Glauber dynamics of the Ising model with mixed couplings in a field on the stack of kagome layers

Every site of the stack of kagome layers (each site has 4 in-plane bonds and 2 interlayer bonds) has a spin + or −. A configuration's weight has a factor 9/10 per in-plane bond with equal spins, 3/2 per interlayer bond with equal spins and 2 per +. At rate 1 each site is redrawn given the rest. Bound the generator's least nonzero decay rate Δ, for all large periodic systems whose sides are multiples of 6 cells.

All bounds and ranges are rounded outwards (lower limits down, upper ones up). The percentage width comes from the printed bounds.

Dobrushin's bound. A one-site difference between two coupled copies heals at rate 1. It spreads to a neighbour no faster than its influence, the total variation by which it changes that neighbour's law. So Δ ≥ 1 − Σ influence. Throughout, outside neighbours are treated as independent, even if shared or adjacent, which only adds cases. A site's law, as one neighbour (the partner) changes, with one row for each value of its odds:
other neighbours | odds +:− without the partner | P(+) if the partner is +, − | influence (decimals rounded up)
in-plane bond (largest only):
in-plane +++, interlayer +− | 729:500 | 6561/11561, 81/131 | 0.0509
in-plane +++, interlayer −− | 81:125 | 729/1979, 18/43 | 0.0503
in-plane ++−, interlayer +− | 9:5 | 81/131, 2/3 | 19/393
in-plane ++−, interlayer −− | 4:5 | 18/43, 8/17 | 38/731
in-plane +−−, interlayer +− | 20:9 | 2/3, 200/281 | 38/843
in-plane +−−, interlayer −− | 80:81 | 8/17, 800/1529 | 0.0527
in-plane −−−, interlayer +− | 2000:729 | 200/281, 20000/26561 | 0.0413
in-plane −−−, interlayer −− | 8000:6561 | 800/1529, 80000/139049 | 0.0522
interlayer bond (largest only):
in-plane ++++, interlayer + | 19683:10000 | 59049/79049, 6561/11561 | 0.1795
in-plane ++++, interlayer − | 2187:2500 | 6561/11561, 729/1979 | 0.1992
in-plane +++−, interlayer + | 243:100 | 729/929, 81/131 | 0.1664
in-plane +++−, interlayer − | 27:25 | 81/131, 18/43 | 1125/5633
in-plane ++−−, interlayer + | 3:1 | 9/11, 2/3 | 5/33
in-plane ++−−, interlayer − | 4:3 | 2/3, 8/17 | 10/51
in-plane +−−−, interlayer − | 400:243 | 200/281, 800/1529 | 0.1886
in-plane −−−−, interlayer − | 40000:19683 | 20000/26561, 80000/139049 | 0.1777
With the largest influences rounded up, 1 − (4·0.0527 + 2·0.1998) gives Δ ≥ 0.3896.

Pairs. Minus the generator is a sum H of projectors hₓ = 1 − (conditional average over site x), which commute unless adjacent, so H² ≥ H + Σ{h,h′} over bonds. Also {h,h′} ≥ −c(h + h′), with c the two sites' maximal correlation given the rest. The largest distinct values:
bond | their odds without each other | joint weights | c²
in-plane | 80:81, 80:81 | [[6400,7200], [7200,6561]] | 0.00277
interlayer | 27:25, 27:25 | [[729,450], [450,625]] | 253125²/(1179·1075·1179·1075) = 0.0399
So the largest c on each bond equals the largest influence, and this gains nothing on Dobrushin.

The coefficient of h may depend on the other sites, which h leaves alone. An exact check shows {h,h′} + ah + a′h′ ≥ 0 with these a, listed by the site's odds without its partner, for partner +, −:
interlayer bond: 19683:10000 → 0.21, 0.15; 40000:19683 → 0.23, 0.12; 2187:2500 → 0.24, 0.2; 10000:2187 → 0.19, 0.06; 243:100 → 0.2, 0.13; 400:243 → 0.22, 0.15; 27:25 → 0.23, 0.19; 100:27 → 0.19, 0.09; 3:1 → 0.19, 0.11; 4:3 → 0.23, 0.17
in-plane bond: 6561:2000 → 0.04, 0.06; 8000:6561 → 0.04, 0.08; 729:500 → 0.04, 0.07; 2000:729 → 0.04, 0.07; 81:125 → 0.04, 0.07; 500:81 → 0.03, 0.05; 81:20 → 0.03, 0.06; 9:5 → 0.04, 0.07; 20:9 → 0.04, 0.07; 80:81 → 0.04, 0.07; 4:5 → 0.04, 0.07; 5:1 → 0.03, 0.05
Over its bonds, a site's a add up, for example, to 2·0.21 + 4·0.04 = 0.58 amid in-plane ++++, interlayer ++; 0.15 + 0.24 + 4·0.04 = 0.55 amid in-plane ++++, interlayer +−; 2·0.2 + 0.06 + 3·0.03 = 0.55 amid in-plane +++−, interlayer ++; 0.13 + 0.23 + 0.07 + 3·0.04 = 0.55 amid in-plane +++−, interlayer +−; 2·0.19 + 0.07 + 3·0.04 = 0.57 amid in-plane +++−, interlayer −−; 2·0.19 + 2·0.06 + 2·0.03 = 0.56 amid in-plane ++−−, interlayer ++; 0.11 + 0.23 + 2·0.07 + 2·0.04 = 0.56 amid in-plane ++−−, interlayer +−; 2·0.17 + 2·0.04 + 2·0.07 = 0.56 amid in-plane ++−−, interlayer −−. The largest possible sum is 0.58, so Δ ≥ 0.42.

Clusters. A semidefinite program shares the products in H² among the bonds and the connected sets of k sites, so that each set's Σb{h,h′} + Σah is ≥ 0 for every boundary. Then Δ ≥ 1 − Σa, summed over the sets that contain a site.
k | shapes | boundary cases | Δ ≥ (each a constant) | Δ ≥ (each a depends on the neighbours) | unknowns in the latter | seconds
2 | 2 | 133 | 0.390 | 0.468 | 44 | 0.07
3 | 4 | 2235 | 0.506 | 0.554 | 241 | 5
Without the positive products of non-neighbours, k = 3 gives 0.549.

Upper bound. Δ ≤ ⟨H²⟩/⟨H⟩ for any test function. Take Σεₓuₓ, with u = 1, −1 on +, − and ε having phases in multiples of π/3 whose differences have mean cosine −1/2 on in-plane bonds and 1 on interlayer bonds (averaging over the pattern's symmetric images gives every such bond that mean). With dₓ = hₓuₓ, the ratio is 1 + 2Σ_bonds Re(ε*ε′)⟨dd′⟩/Σ_sites |ε|²⟨d²⟩. Each average lies between its extremes over all boundary conditions of a surrounding patch:
patch | ⟨d²⟩ | ⟨dd′⟩ in-plane | ⟨dd′⟩ interlayer | Δ ≤
12 sites (0.03 s) | 0.708 to 0.881 | 0.0252 to 0.0402 | −0.161 to −0.112 | 0.689
14 sites (0.04 s) | 0.731 to 0.875 | 0.0264 to 0.0398 | −0.16 to −0.115 | 0.677
20 sites (1 s) | 0.745 to 0.869 | 0.0289 to 0.039 | −0.156 to −0.127 | 0.642
Per cell, the last is 1 + (−6·0.0289 − 6·0.127)/(3·0.869). So 0.554 ≤ Δ ≤ 0.642, a width of 14% of the upper bound.